Quantum free energy of a crystal with the triangular structure at T = 1/4

An infinite planar crystal has lattice vectors (1, 0) and (0, 1) along two unit axes at 60°, with A of mass 1 at (0, 0). Each pair along a unit vector n has energy ½κ(n·(u − u′))² in its in-plane displacements, with κ = 4 at distance 1, κ = 2 at distance √3 and κ = 1 at distance 2. With ħ and Boltzmann's constant 1, bound W, the excess of the quantum over the classical free energy per mode.

Bounds are rounded outwards (lower ones down, upper ones up), and the gaps between them come from the printed numbers.

W is the mean of g = T ln(sinh y/y), y = 2√x, over the eigenvalues x = ω² of D, the matrix of force constants. As a sum of T ln(1 + x/ν²) over Matsubara frequencies ν, g(x) has derivatives of alternating sign. Since (a − b)² ≤ 2a² + 2b² for each spring, x is at most twice the highest ω² of one atom with the rest clamped, so x ≤ 42.

Each site has six springs of 4, six springs of 2 and six springs of 1, so its own block of D has eigenvalues 21, 21 and it adds to tr D² 2×21² + 6×16 + 6×4 + 6×1 = 1008.

For k = 0, 1, …, the moments mₖ = ⟨xᵏ⟩ begin 1, 21, 504, 51699/4, 1384443/4, 76457643/8, 2159091207/8. The means of (42 − x)xᵏ begin 21, 378, 32973/4, 786915/4, 39835569/8, 1052129799/8.

A Gauss, Radau or Lobatto rule replaces the spectrum by a few weighted nodes with the same moments up to order K, fixing none, one or both ends of x's range as nodes. The others are the roots of a polynomial that is orthogonal under the weight which vanishes at those ends. The rule integrates a Hermite interpolant of g, whose remainder has one sign, so rules with a node at 0 give lower bounds and the others upper bounds.
K = 1: Lobatto gives (1/2) g(0) + (1/2) g(42), so W ≥ 1.213.
   Gauss gives g(21), so W ≤ 1.565.
K = 2: Radau gives (1/8) g(0) + (7/8) g(24), so W ≥ 1.492.
   Radau gives (7/8) g(18) + (1/8) g(42) ≈ 1.2368 + 0.3033, so W ≤ 1.541.
K = 3: Lobatto gives 0.08730 g(0) + 0.85841 g(21.808) + 0.05429 g(42) ≈ 0 + 1.3761 + 0.1317, so W ≥ 1.507.
   Gauss, from the roots of 84x² − 3121x + 23205, gives 0.3540 g(10.28) + 0.6460 g(26.88) ≈ 0.342 + 1.185, so W ≤ 1.527.
K = 4: Radau, from the roots of 1820x² − 78876x + 772879, gives 0.04368 g(0) + 0.4575 g(14.97) + 0.498856 g(28.3697) ≈ 0 + 0.5717 + 0.9470, so W ≥ 1.5187.
   Radau, from the roots of 2828x² − 95004x + 599981, gives 0.267813 g(8.43145) + 0.7132873 g(25.16261) + 0.01890 g(42) ≈ 0.22464 + 1.25423 + 0.04586, so W ≤ 1.5248.
K = 5: Lobatto, from the roots of x² − 40.6323x + 365.644, gives 0.036645 g(0) + 0.38519 g(13.453) + 0.571155 g(27.1792) + 0.0070117 g(42) ≈ 0 + 0.44776 + 1.05510 + 0.01701, so W ≥ 1.5198.
   Gauss, from the roots of 2295884x³ − 120066264x² + 1739098978x − 5681408211, gives 0.11912 g(4.5983) + 0.490666 g(18.3155) + 0.390214 g(29.3825) ≈ 0.06371 + 0.70155 + 0.75747, so W ≤ 1.5228.

Gaps are relative to the last row's midpoint, W ≈ 1.52, and some odd K are skipped.
K | W ≥ | W ≤ | gap/W
6 | 1.5213 | 1.5225 | 0.079%
7 | 1.52158 | 1.52216 | 0.038%
8 | 1.52183 | 1.52210 | 0.018%
10 | 1.521937 | 1.522005 | 0.0045%
12 | 1.521961 | 1.521980 | 0.0013%
14 | 1.5219678 | 1.5219730 | 0.00034%
16 | 1.5219696 | 1.5219711 | 9.9×10⁻⁵%
These rules and 18 exact moments took 0.2 s. The Wigner–Kirkwood series begins 7/2 − 56/5 + 68932/945 − 307654/525 ≈ −520.8, with growing terms. Over a range of T, K = 8 gives:
T | W ≥ | W ≤
1 | 0.748058 | 0.748059
1/2 | 1.155810 | 1.155820
1/4 | 1.52183 | 1.52210
1/8 | 1.7900 | 1.7912
1/16 | 1.9668 | 1.9691

The derivatives of √x alternate too, so the K = 16 rules put the zero-point energy per mode at 2.23205 ≤ ⟨ω⟩/2 ≤ 2.23269.